Local energies of the compass chain in a field

Each cell n ∈ ℤ has two spins ½, with Pauli matrices (Xₙ, Yₙ, Zₙ) and (X′ₙ, Y′ₙ, Z′ₙ), and

H = Σₙ [−XₙX′ₙ + 0.5 Z′ₙZₙ₊₁ − 0.25 (Zₙ + Z′ₙ)].

Bound the ground-state energy per cell, e, by Barta's inequality with Jastrow functions.

Bounds are rounded outwards (lower ones down, upper ones and ⟨H⟩ up). Gaps come from the printed bounds.

No off-diagonal element in the z basis is positive. The ground state is then nonnegative, so for any ψ > 0, e is an average of the local energy Hψ/ψ per cell over configurations, and at least its minimum. A pattern lists the sites in the order 1, 1′, 2, … and repeats.

For ψ = 1 the local energy is −1 on ↑↑, −1.5 on ↑↓, 0 on ↓↓, −1.25 on ↑↑↑↓ and −4/3 on ↑↑↑↑↓↓, and a search of all patterns finds nothing lower than −1.5.

For ψ = Πₙ u^((1/2) (Zₙ + Z′ₙ)) v^((1/2) Z′ₙZₙ₊₁), lowering Zₙ and lowering Z′ₙ multiplies ψ by u⁻² v^(−Z′ₙ₋₁ − Zₙ₊₁); lowering Zₙ and raising Z′ₙ, by v^(−Z′ₙ₋₁ + Zₙ₊₁) (with the values before the move).

pattern | local energy | at u = 7/6, v = 4/5
↑↑ | −u⁻²v⁻² | −1.1480
↑↓ | −0.5 − v² | −1.1400
↓↓ | 1 − u²v⁻² | −1.1267
↑↑↑↓ | −0.75 − 0.5u⁻² | −1.1173
↑↑↓↓ | −0.5 − 0.5(u⁻²v² + u²v²) | −1.1707
↑↑↓↑↑↓ | −1 − (1/3)u⁻²v² | −1.1567
↑↑↓↑↓↓ | −0.5 − (1/3)(u⁻²v² + v² + u²v²) | −1.1604

Each piece of the local energy depends on at most four consecutive spins, so a configuration is a path through overlapping words, and the lowest is a cycle. The table shows a few, including the lowest from a search of them all, the pattern ↑↑↓↓, so e ≥ −1.1707.

A matrix-product state of bond dimension 16 gives e ≤ −1.1156. Each row below optimizes one factor for every product of z components of its type. Distances count places in the order above. The factors printed above were simplified, so a row of the same type can do better. A gap is the distance to −1.1156 as a fraction of |e| ≈ 1.1156.

products | factors | e ≥ | gap | some lowest patterns | ⟨H⟩ in ψ | time
one site | 2 | −1.5 | 34% | ↑↓, ↓↑ | −0.99999 | 0.01 s
pairs, distance ≤ 1 | 4 | −1.162 | 4.2% | ↑↑, ↓↓, ↑↑↓↓ | −1.098 | 0.01 s
pairs, distance ≤ 2 | 6 | −1.162 | 4.2% | ↑↑, ↓↓, ↑↑↓↓ | −1.098 | 0.01 s
pairs, distance ≤ 3 | 8 | −1.142 | 2.4% | ↑↑, ↑↓, ↓↑ | −1.097 | 0.03 s
pairs, distance ≤ 4 | 10 | −1.141 | 2.3% | ↑↑, ↑↓, ↓↑ | −1.097 | 0.03 s
pairs, distance ≤ 5 | 12 | −1.141 | 2.3% | ↑↑, ↑↓, ↓↑ | −1.097 | 0.08 s
pairs, distance ≤ 6 | 14 | −1.141 | 2.3% | ↑↑, ↑↓, ↓↑ | not computed | 0.3 s
degree ≤ 4, distance ≤ 2 | 8 | −1.162 | 4.2% | ↑↑, ↑↓, ↓↑ | −1.096 | 0.02 s
degree ≤ 4, distance ≤ 3 | 16 | −1.1228 | 0.65% | ↑↑, ↑↑↓↓, ↑↑↑↑↑↑↓↓ | −1.100 | 0.07 s

So local energies and that state give −1.1228 ≤ e ≤ −1.1156. The lower bound comes from the optimized factors of the row “degree ≤ 4, distance ≤ 3”, by a separate certificate that is not printed. For comparison, locally translation-invariant density matrices on eight spins give e ≥ −1.1186 (0.6 s), a gap of 0.0030, which is 2.4 times narrower than the 0.0072 of local energies. Altogether, with those density matrices, −1.1186 ≤ e ≤ −1.1156.